A strict-correlation bound on the ground state of three electrons hopping on 10 sites of a honeycomb lattice

A finite lattice model has three spin-polarized electrons, at most one per site. Along two unit vectors at 60°, the sites are A (2,0), B (5,0), C (1,1), D (3,1), E (4,1), F (1,2), G (2,2), H (0,3), J (2,3), K (0,4):

   A     B
  C   D E
   F G
  H   J
   K

The Coulomb pair energy 60/r is rounded to w = 60, 35, 30, 23, 20, 17, 17, 14, 13 at squared distances r² = 1, 3, 4, 7, 9, 12, 13, 19, 21. A trap 18r² around G gives the rounded site energies v = A 72, B 126, C 54, D 18, E 54, F 18, G 0, H 54, J 18, K 72. With n_i counting the particles on site i, the Hamiltonian is Ĥ = T + Σ v_i n_i + W, where W is the total repulsion and T hops with amplitude −t = −10 along the bonds AC, BE, CF, DE, DG, FG, FH, GJ, HK. E₀ is its lowest eigenvalue.

Bounds are rounded outwards (lower ones down, upper ones up). Gaps come from the printed numbers.

The pair energies are
   B  C  D  E  F  G  H  J  K
A 20 60 35 23 35 30 23 20 17
B    17 35 60 17 23 14 20 13
C       30 20 60 35 35 23 23
D          60 35 60 23 35 20
E             23 35 17 30 17
F                60 60 35 35
G                   35 60 30
H                      30 60
J                         35

Upper bounds. Without hopping, the best configuration (list of occupied sites) is DFJ, with repulsion 35 + 35 + 35 = 105 and site energy 54, so E₀ ≤ 159. A trial vector from diagonalizing 120 states gives E₀ ≤ 139.23, with ⟨n⟩ = A 0.01, B 0.003, C 0.12, D 0.78, E 0.17, F 0.71, G 0.18, H 0.12, J 0.89, K 0.01 (rounding makes them total 2.99). Gaps are relative to the 19.77 that hopping gains.

Lower bounds. For any potential u, Ĥ = (T + Σ (v_i + u_i) n_i) + (W − Σ u_i n_i). The first part describes free fermions, and is at least the sum of its lowest filled levels, which are rounded down here. The second is classical, and is at least its minimum over the 120 configurations.
1. Take u = 0. The filled levels sum to −10.98 + 13.81 + 16.68 = 19.51. The classical minimum is 50, at ABK. So E₀ ≥ 69.51 (gap 353%).
2. Take u = −v, which leaves bare hopping. The filled levels sum to −21.49 − 15.44 − 10.00 = −46.93. The classical minimum is 105 + 54 = 159, at DFJ. So E₀ ≥ 112.07 (gap 137%).
3. Take the mean field of the trial occupations, Σ_{j≠i} w_ij ⟨n_j⟩, rounded and shifted: u = (14, 1, 26, 9, 26, 13, 83, 27, 0, 15). The filled levels sum to 15.92 + 23.34 + 26.47 = 65.73. The classical minimum is 87 − 136 = −49, at EGH. So E₀ ≥ 16.73 (gap 620%).
4. Maximize over u, which is Kohn–Sham theory with the strictly correlated functional, and round: u = (8, 0, 16, 41, 16, 34, 72, 13, 44, 8). The filled levels sum to 39.71 + 49.58 + 58.29 = 147.58. The classical minimum is 110 − 124 = −14, at AGJ (tied with BGK, CEG, CGJ, DFJ, EGH and EGK). So E₀ ≥ 133.58 (gap 29%).

Before u is rounded, mixtures of the free ground states and of the classical minima share one density, A 0.01, B 0.005, C 0.12, D 0.69, E 0.26, F 0.69, G 0.31, H 0.17, J 0.74, K 0.02 (uncertified; rounding makes them total 3.02). The determinant of the filled levels is itself a trial state, with energy at most 141.8. The gap of 5.65 has two sources: the trial vector lies 1.46 above step 4's sum of levels and 4.19 above its classical minimum. Eight of the vector's likeliest configurations are
configuration | repulsion W | Σu | W − Σu above its minimum | probability
DFJ | 35 + 35 + 35 = 105 | 119 | 0 | 0.516
EFJ | 23 + 30 + 35 = 88 | 94 | 8 | 0.098
CDJ | 30 + 23 + 35 = 88 | 101 | 1 | 0.081
DHJ | 23 + 35 + 30 = 88 | 98 | 4 | 0.081
DFG | 35 + 60 + 60 = 155 | 147 | 22 | 0.044
FGJ | 60 + 35 + 60 = 155 | 150 | 19 | 0.030
DGJ | 60 + 35 + 60 = 155 | 157 | 12 | 0.024
EFG | 23 + 35 + 60 = 118 | 122 | 10 | 0.020

Changing the hopping, with u optimized anew and each gap relative to that hopping's gain:
t | E₀ ≥, with u = 0 | E₀ ≥, best u | E₀ ≤ | gap
1 | 85.7 | 158.585 | 158.750 | 66%
3 | 84.0 | 155.55 | 156.81 | 58%
10 | 69.5 | 133.58 | 139.23 | 29%
30 | 0.3 | 50.78 | 60.29 | 9.6%
100 | −306.0 | −265.50 | −256.65 | 2.1%